The equation of state of the spinless t–V model on the two-leg ladder with flux π

Spinless fermions move on an infinite one-dimensional lattice with sites A and B in each cell. Each cell's bonds, with the far end's cell offset in brackets, are of two types:
  α: A–A(1), with t = 1, V = 2; B–B(1), with t = −1, V = 2
  β (rungs): A–B, with t = 0.7, V = 1.4
Each site has three bonds.

  H = Σ_bonds [−t T_ij + V n_i n_j],

with T_ij = c†_i c_j + h.c. and n_i = c†_i c_i. Let e(n) be the ground-state energy per site at n fermions per site. What do bounds on it prove about the chemical potential, the charge gap at n = 1/2 and phase separation?

Bounds are rounded outwards (lower ones down, upper ones up), the lines' intercepts down and trial values Φ up. Percentages come from the printed numbers.

Lower bounds come from Anderson's argument. In a symmetry-averaged state equivalent terms have equal means, so one cell of H − μ Σ n_i has the same mean as any cluster operator h with the same total coefficient for each type of term. That mean is at least the lowest level of h over all particle numbers. All sites are equivalent. Symmetries may change signs of c, so within a type a hopping on a bond of opposite t counts with a minus sign. The coefficients are optimized on the sites A0 B0 A1 B1 A2 B2, and then on A0 B0 A1 B1 A2 B2 A3 B3 A4 B4 A5 B5 A6, in 3 s a point. Sites are named by position, so B1 is site B of cell 1. Upper bounds are from matrix-product states of bond dimension up to 56. The gap between the two is given relative to the energy that the upper bound gains over uncorrelated sites, filled at random.

At n = 1/2, with sites numbered from 1 as listed, the coefficients on six sites, at μ = 2.7, round to
  h = −(T_13 + T_35)/2 + (T_24 + T_46)/2 − 0.03(T_12 + T_56)/2 − 0.67 T_34 + 2(n_1 n_3 + n_3 n_5)/2 + 2(n_2 n_4 + n_4 n_6)/2 − 0.44(n_1 n_2 + n_5 n_6)/2 + 1.84 n_3 n_4 − 0.78(n_1 + n_5)/2 − 0.78(n_2 + n_6)/2 − 1.92 n_3 − 1.92 n_4.
With 0, 1, 2, … fermions the lowest levels are about 0.00, −2.80, −3.545, −3.547, −3.545, −2.80, 0.00. The proved minimum gives e ≥ [−3.5467 + 2.7]/2 ≥ −0.4234. A separate certificate, not shown, has less rounded coefficients, and its own minimum over all particle numbers gives −0.4229.

The table's other lower bounds, including all those on 13 sites, come from separate certificates that are not shown. Unless stated otherwise, what follows uses the better lower bound in each row. Each certificate holds at every density, as a line of slope μ below e(n).
n | lower bound, 6 sites | lower bound, 13 sites | upper bound | uncorrelated sites | gap | the better bound's line
1/6 | −0.3532 | −0.3334 | −0.3198 | 0.0750 | 3.4% | −0.0541 − 1.676n
1/4 | −0.4910 | −0.4456 | −0.4281 | 0.1688 | 2.9% | −0.1751 − 1.082n
1/3 | −0.6143 | −0.5049 | −0.4783 | 0.3000 | 3.4% | −0.4099 − 0.285n
3/8 | −0.6205 | −0.5034 | −0.4756 | 0.3797 | 3.3% | −0.5934 + 0.24n
1/2 | −0.4229 | −0.3624 | −0.3508 | 0.6750 | 1.1% | −1.7109 + 2.697n
2/3 | 0.2857 | 0.3951 | 0.4217 | 1.2000 | 3.4% | −3.3956 + 5.686n
3/4 | 0.8590 | 0.9044 | 0.9219 | 1.5188 | 2.9% | −3.9564 + 6.481n
5/6 | 1.4468 | 1.4666 | 1.4802 | 1.8750 | 3.4% | −4.4301 + 7.076n
7/8 | 1.7601 | 1.7679 | 1.7754 | 2.0672 | 2.6% | −4.6441 + 7.328n
Exactly, e(0) = 0 and e(1) = 2.7.

Since e is convex, its slopes on either side of n lie between those of any chords to a lower and a higher density. The best chords give:
  n = 1/6: μ ≥ (−0.3334 − 0)/(1/6) ≥ −2.01 and μ ≤ (−0.4281 + 0.3334)/(1/12) ≤ −1.13
  n = 1/4: μ ≥ (−0.4456 + 0.3198)/(1/12) ≥ −1.51 and μ ≤ (−0.4783 + 0.4456)/(1/12) ≤ −0.39
  n = 1/3: μ ≥ (−0.5049 + 0.4281)/(1/12) ≥ −0.93 and μ ≤ (−0.4756 + 0.5049)/(1/24) ≤ 0.71
  n = 3/8: μ ≥ (−0.5034 + 0.4281)/0.125 ≥ −0.61 and μ ≤ (−0.3508 + 0.5034)/0.125 ≤ 1.23
  n = 1/2: μ ≥ (−0.3624 + 0.4756)/0.125 ≥ 0.90 and μ ≤ (0.4217 + 0.3624)/(1/6) ≤ 4.71
  n = 2/3: μ ≥ (0.3951 + 0.3508)/(1/6) ≥ 4.47 and μ ≤ (0.9219 − 0.3951)/(1/12) ≤ 6.33
  n = 3/4: μ ≥ (0.9044 − 0.4217)/(1/12) ≥ 5.79 and μ ≤ (1.4802 − 0.9044)/(1/12) ≤ 6.91
  n = 5/6: μ ≥ (1.4666 − 0.9219)/(1/12) ≥ 6.53 and μ ≤ (2.7 − 1.4666)/(1/6) ≤ 7.41
  n = 7/8: μ ≥ (1.7679 − 1.4802)/(1/24) ≥ 6.90 and μ ≤ (2.7 − 1.7679)/0.125 ≤ 7.46
The charge gap at n = 1/2, the jump of the slope, is at most 4.71 − 0.90 = 3.81. Chords cannot show that it is positive.

If two densities coexist, e is linear between them. That rules out these pairs, and any that enclose them:
  0 and 1/4: mixed with weights 1/3 and 2/3, they have energy at least −0.2971, but e(1/6) ≤ −0.3198;
  1/6 and 1/3: mixed with weights 1/2 and 1/2, they have energy at least −0.4192, but e(1/4) ≤ −0.4281;
  1/3 and 1/2: mixed with weights 3/4 and 1/4, they have energy at least −0.4693, but e(3/8) ≤ −0.4756;
  3/8 and 2/3: mixed with weights 4/7 and 3/7, they have energy at least −0.1184, but e(1/2) ≤ −0.3508;
  1/2 and 3/4: mixed with weights 1/3 and 2/3, they have energy at least 0.4821, but e(2/3) ≤ 0.4217;
  2/3 and 5/6: mixed with weights 1/2 and 1/2, they have energy at least 0.9308, but e(3/4) ≤ 0.9219;
  3/4 and 1: mixed with weights 1/2 and 1/2, they have energy at least 1.8022, but e(7/8) ≤ 1.7754.

At a given μ the density minimizes e − μn. A line a + sn and a trial value Φ of e − μn then require a + (s − μ)n ≤ Φ.
  At μ = 0 the state with n = 1/3 reaches −0.4783, so n ≥ (−0.4783 + 0.1751)/(−1.082) ≥ 0.28 and n ≤ (−0.4783 + 1.7109)/2.697 ≤ 0.46.
  At μ = 2 the state with n = 1/2 reaches −1.3508, so n ≥ (−1.3508 + 0.5934)/(0.24 − 2) ≥ 0.43 and n ≤ (−1.3508 + 1.7109)/(2.697 − 2) ≤ 0.52.
  At μ = 3.5 the state with n = 1/2 reaches −2.1008, so n ≥ (−2.1008 + 1.7109)/(2.697 − 3.5) ≥ 0.48 and n ≤ (−2.1008 + 3.3956)/(5.686 − 3.5) ≤ 0.60.
  At μ = 5.5 the state with n = 2/3 reaches −3.2449, so n ≥ (−3.2449 + 1.7109)/(2.697 − 5.5) ≥ 0.54 and n ≤ (−3.2449 + 3.9564)/(6.481 − 5.5) ≤ 0.73.